The anatomy of a DQG certificate for triplet CCl⁻, (10e, 7o)

The bond length is set to 1.89 Å. H is the Coulomb Hamiltonian of 10 electrons in the 7 natural orbitals of a ³A₂ CASSCF/cc-pVDZ solution, with 7 inner orbitals (5 a₁, 1 b₁, 1 b₂) kept full. This finite model is defined by its integrals in double precision, and its lower bounds say nothing about the continuum.

Orbitals (C2v labels; main atomic weights):
1 (b₁), 2 (b₂): Cl 3pπ
3 (a₁): σ; C 2s 70%, Cl 3p 29%
4 (a₁): mixed σ; Cl 3p 44%, C 2p 31%
5 (b₁), 6 (b₂): C 2pπ
7 (a₁): σ*; C 2p 65%, Cl 3p 22%

The determinant Φ with occupations |2222110⟩ and unpaired spins up lies at −497.2523 hartree. E is H's lowest triplet eigenvalue, in millihartree (mEh) from there, and −E will be called the correlation energy. Which spin and symmetry blocks of the D, Q and G conditions carry the lower bound, and which squares hold its slack?

Energy bounds are rounded outwards (lower ones down, upper ones up). The gaps and percentages that follow come from the printed numbers, except the channels' shares in Φ and Ψ, which are rounded to add up to 100%.

⟨H⟩ is linear in the one- and two-electron density matrices (the moments), so its minimum under conditions that every state obeys is a lower bound, here certified in interval arithmetic. The minimizing moments are called the optimum. With annihilators a, occupations n = a†a and their total N, ⟨B†B⟩ ≥ 0 for any linear combination B of monomials aa (D), a†a† (Q) or a†a (G). For aaa (T1) or a†aa (T2), the three-electron terms cancel in ⟨B†B + BB†⟩ ≥ 0. T2′ is ⟨B†B + CC†⟩ ≥ 0, where C is of type a†aa and B adds single annihilators to it. The moments are averaged over the triplet (Φ's and Ψ's below, too), and obey the sum rules ⟨S²⟩ = 2 and ⟨X(N − 10)⟩ = 0 for X = 1 or a†a. So the 10 electrons form 14 singlet and 31 triplet pairs, and the 4 holes 2 and 4. The singlet operators are P(p,q) = (a_p↑a_q↓ + a_q↑a_p↓)/√2, P(p,p) = a_p↑a_p↓ and C(p,q) = (a†_p↑a_q↑ + a†_p↓a_q↓)/√2, and the triplets are represented by R(p,q) = a_p↑a_q↑ and M(p,q) = a†_p↑a_q↓. Each condition thus splits into a singlet and a triplet channel, which are matrices with a row for each operator.

Full CI (56 ³A₂ functions) gives a state Ψ with the leading weights |2222110⟩ 0.974, |2220112⟩ 0.012, |2212111⟩ 0.0069, |2202112⟩ 0.0029, |1221211⟩ 0.0014, |2121121⟩ 0.0014 and occupations 1.998, 1.998, 1.987, 1.973, 1.002, 1.002, 0.041. Ψ proves E ≤ −24.6868 and is numerically exact, so a lower bound's gap to that is its own slack. DQG gives E ≥ −29.07 in 0.08 s, a gap of 4.3832 mEh, or 18% of the correlation energy.

The multipliers found write H − L = Σ w B†B, with L the bound and w ≥ 0 in mEh, up to the sum rules and the spin average. So in Φ the squares add up to −L = 29.07 mEh. These are the largest, with the leading terms of each normalized B (all such details are uncertified).
block | terms of B that annihilate Φ | its other terms | w | ⟨B†B⟩ in Φ | product
G singlet A₁ | 0.72 C(4,7) + 0.34 C(1,5) − 0.34 C(2,6) + … | 0.21 C(5,5) + 0.21 C(6,6) − 0.14 C(1,1) − 0.14 C(2,2) + 0.10 C(7,4) + … | 659 | 0.013 | 8.57
G triplet A₁ | 0.92 M(3,7) + 0.32 M(4,4) + … | −0.06 M(7,3) − 0.05 M(5,5) − 0.05 M(6,6) + 0.01 M(7,4) | 753 | 0.0072 | 5.42
Q singlet A₁ | 0.68 P†(3,3) + 0.46 P†(4,4) + 0.31 P†(5,5) + … | 0.10 P†(7,7) | 365 | 0.011 | 4.02
Q singlet A₁ | 0.60 P†(1,1) + 0.60 P†(2,2) − 0.34 P†(3,7) + … | 0.06 P†(7,7) | 498 | 0.0041 | 2.04
That is 69% of the sum.

In Ψ they add up to the gap, and the bound would be exact if every B annihilated Ψ. These are the largest there.
block | terms of B that annihilate Φ | its other terms | w | ⟨B†B⟩ in Ψ | product
Q triplet A₁ | 0.74 R†(3,7) + 0.66 R†(4,7) + … | none above 0.01 | 613 | 0.0011 | 0.674
G triplet A₁ | 0.92 M(3,7) + 0.32 M(4,4) + … | −0.06 M(7,3) − 0.05 M(5,5) − 0.05 M(6,6) + 0.01 M(7,4) | 753 | 0.00080 | 0.602
Q singlet B₁ | 0.77 P†(3,5) − 0.40 P†(4,5) + 0.36 P†(1,7) + … | 0.07 P†(5,7) | 241 | 0.0014 | 0.337
Q singlet B₂ | 0.77 P†(3,6) − 0.40 P†(4,6) − 0.36 P†(2,7) + … | 0.07 P†(6,7) | 241 | 0.0014 | 0.337
That is 44% of the sum.

Each channel's share of those two sums, over all its squares before rounding, and the bound without it:
channel | rows | in Φ | in Ψ | E ≥ without it | factor on the gap
D singlet | 28 | 3% | 1% | −29.94 | ×1.20
D triplet | 21 | < 1% | < 1% | −29.07 | ×1.00
Q singlet | 28 | 32% | 30% | −68.9 | ×10.1
Q triplet | 21 | 3% | 24% | −33.31 | ×1.97
G singlet | 49 | 34% | 20% | −44.15 | ×4.44
G triplet | 49 | 28% | 25% | −32.37 | ×1.75

Without the Q singlet, the optimum violates Q, for example on orbitals 3 [σ] and 5 [C 2pπ]. Take B₁ = a†₃↑a†₃↓ and B₂ = a†₅↑a†₅↓.
rounded mean of | Ψ | optimum
B₁†B₁ = (1−n₃↑)(1−n₃↓) = 1 − n₃↑ − n₃↓ + n₃↑n₃↓ | 0.003 | 0.015
B₂†B₂ = (1−n₅↑)(1−n₅↓) = 1 − n₅↑ − n₅↓ + n₅↑n₅↓ | 0.000 | 0.004
B₁†B₂ = a₃↓a₃↑a†₅↑a†₅↓ = a†₅↑a†₅↓a₃↓a₃↑ | 0.000 | −0.081
In the last column the cross term's size exceeds the Cauchy–Schwarz limit √(0.015×0.004) = 0.008. For B = B₁ + B₂, ⟨B†B⟩ = 0.015 + 0.004 − 2×0.081 = −0.143, against 0.003 in Ψ.

Without the G singlet, the optimum violates G, for example on orbitals 5 [C 2pπ] and 7 [σ*]. For B = a†₅↑a₇↑, B†B = (1−n₅↑)n₇↑ = n₇↑ − n₅↑n₇↑ has the mean 0.010 in Ψ, but −0.004 in that optimum.

Without the Q triplet, the optimum violates Q, for example on orbitals 3 [σ] and 7 [σ*]. For B = a†₃↑a†₇↑, B†B = (1−n₃↑)(1−n₇↑) = 1 − n₃↑ − n₇↑ + n₃↑n₇↑ has the mean 0.002 in Ψ, but −0.002 in that optimum.

Without the G triplet, the optimum violates G, for example on orbitals 4 [mixed σ] and 7 [σ*]. Take B₁ = a†₇↑a₄↓ and B₂ = a†₄↑a₇↓.
rounded mean of | Ψ | optimum
B₁†B₁ = n₄↓(1−n₇↑) = n₄↓ − n₄↓n₇↑ | 0.9782 | 0.9712
B₂†B₂ = (1−n₄↑)n₇↓ = n₇↓ − n₄↑n₇↓ | 0.0121 | 0.0186
B₁†B₂ = a†₄↓a₇↑a†₄↑a₇↓ = −a†₄↑a†₄↓a₇↓a₇↑ | 0.1071 | 0.1397
In the last column the cross term's size exceeds the Cauchy–Schwarz limit √(0.9712×0.0186) = 0.1344. For B = B₁ − 6B₂, ⟨B†B⟩ = 0.9712 + 36×0.0186 − 12×0.1397 = −0.0356, against 0.1286 in Ψ.

Without the D singlet, the optimum violates D, for example on orbitals 5 [C 2pπ] and 7 [σ*]. Take B₁ = a₇↓a₇↑ and B₂ = a₅↓a₅↑.
rounded mean of | Ψ | optimum
B₁†B₁ = n₇↑n₇↓ | 0.015 | 0.021
B₂†B₂ = n₅↑n₅↓ | 0.002 | 0.006
B₁†B₂ = a†₇↑a†₇↓a₅↓a₅↑ | 0.000 | −0.031
In the last column the cross term's size exceeds the Cauchy–Schwarz limit √(0.021×0.006) = 0.011. For B = B₁ + B₂, ⟨B†B⟩ = 0.021 + 0.006 − 2×0.031 = −0.035, against 0.017 in Ψ.

Dropping a single symmetry block of G gives these lower bounds, and factors on the gap.
symmetry | rows | singlet | triplet
A₁ | 17 | −40.81 (×3.68) | −32.25 (×1.73)
A₂ | 8 | −29.08 (×1.00) | −29.07 (×1.00)
B₁ | 12 | −29.90 (×1.19) | −29.11 (×1.01)
B₂ | 12 | −29.90 (×1.19) | −29.11 (×1.01)

Adding three-index channels to DQG, one at a time:
added | rows | E ≥ | gap closed | seconds
T1 doublet | 112 | −27.47 | 37% | 0.1
T1 quartet | 35 | −29.07 | 0% | 0.1
T2′ doublet | 350 | −24.8656 | 96% | 0.6
T2′ quartet | 147 | −27.65 | 32% | 0.2
all four | 644 | −24.8656 | 96% | 0.8